Rydberg blockade on a 10-site fragment of the face-centred cubic lattice, at detuning Δ = 0

Among 10 atoms, the blockaded pairs are 1–3, 1–7, 1–8, 2–4, 2–9, 3–4, 3–5, 3–7, 3–8, 4–6, 4–9, 4–10, 5–8, 6–9, 6–10, 7–8, 9–10. No such pair may be doubly excited. In units of half the Rabi frequency, H = −Σ σˣᵢ − Δk on the allowed configurations, where k counts excited atoms and Δ = 0. Bound the lowest energy E₀.

Bounds, including those on Hψ/ψ, ⟨k⟩ and the cliques' levels, are rounded outwards (lower ones down, upper ones up). Widths come from the printed bounds.

Keeping the blockade only inside the cliques {1,3,7,8}, {2}, {4,6,9,10}, {5} enlarges the space, which can only lower the energy. Each clique is then a superatom whose drive grows as √size, with lowest level −√4 = −2 and −√1 = −1, so E₀ ≥ −2×2 − 2×1 = −6.

Off-diagonal elements are ≤ 0, so E₀ ≥ min Hψ/ψ for any ψ > 0 (Barta). The N(k) configurations with k excitations leave at most F(k) atoms free to be excited. Take ψ = 0.63ᵏ. Then Hψ/ψ (last column) is lowest for an excited set that leaves the most free:
k | N | such a set | its free atoms | F | −k/0.63 − 0.63F ≥
0 | 1 | {} | {1…10} | 10 | −6.3
1 | 10 | {2} | {1,3,5,6,7,8,10} | 7 | −6
2 | 28 | {1,5} | {2,4,6,9,10} | 5 | −6.33
3 | 20 | {1,2,5} | {6,10} | 2 | −6.03
4 | 4 | {1,2,5,6} | {} | 0 | −6.35
So this ψ gives E₀ ≥ −6.35. From above, ψ = 0.55ᵏ weights the rows by N×0.3025ᵏ ≈ 1, 3.03, 2.56, 0.554, 0.0335. The unrounded weights give ⟨k⟩ ≥ 1.386, so E₀ ≤ −(2/0.55)⟨k⟩ ≤ −5.04.

Now let ψ be any function of k. Barta gives E₀ ≥ −6.17 if every ratio r(k) = ψ(k+1)/ψ(k) has F(k)r(k) ≤ 6.17 − k/r(k−1). Rounding each down:
  r(0) = 6.17/10 → 0.617
  r(1) = (6.17 − 1/0.617)/7 → 0.649
  r(2) = (6.17 − 2/0.649)/5 → 0.617
  r(3) = (6.17 − 3/0.617)/2 → 0.653
and finally 6.17 − 4/0.653 ≈ 0.044 ≥ 0. This is a tridiagonal eigenproblem with squared off-diagonals (k+1)F(k) = 10, 14, 15, 8. Rayleigh's upper bound replaces F(k) by its mean (k+1)N(k+1)/N(k), giving 10, 2²×28/10 ≈ 11.2, 3²×20/28 ≈ 6.43, 4²×4/20 ≈ 3.20.

Or each excited atom brings its own factor:
atoms | neighbours | factor | true occupation ≈
2, 5 | 2: {4,9} | 0.86 | 0.36
1, 6, 7, 10 | 1: {3,7,8} | 0.61 | 0.19
8, 9 | 8: {1,3,5,7} | 0.36 | 0.05
3, 4 | 3: {1,4,5,7,8} | 0.36 | 0.04
Of the 63 configurations, none is worse than the first of these three:
  {1,2,5,6} excited, none free: −2/0.61 − 2/0.86 ≥ −5.605
  {1,5} excited, {2,4,6,9,10} free: −1/0.61 − 1/0.86 − 0.86 − 2×0.36 − 2×0.61 ≥ −5.603
  none excited, all free: −4×0.61 − 2×0.86 − 4×0.36 ≥ −5.600
So E₀ ≥ −5.605, against −6.35 with one factor.

Barta's and Rayleigh's bounds, each optimized separately, with parameters counted after symmetry and widths relative to the 5.2805 that driving provably gains:
  ψ(k), from the two tridiagonal eigenvalues (4 parameters): [−6.1645, −5.0679], 21%
  a factor per excited atom (4 parameters): [−5.5959, −5.2685], 6.2%
  × a function of k (7 parameters): [−5.5076, −5.2724], 4.5%
  × a factor per free atom (9 parameters): [−5.2869, −5.2804], 0.12%
  × second-neighbour pair factors (12 parameters): [−5.2822, −5.2805], 0.032%
  eigenvector (all 63 configurations): [−5.2806, −5.2805]

Elsewhere ψ(k) gives [−2.17, −2.04] at Δ = −4, [−11.21, −9.61] at Δ = 2 and [−80.40, −80.16] at Δ = 20. For large Δ the ends approach −4Δ − 8/Δ and −4Δ − 3.20/Δ.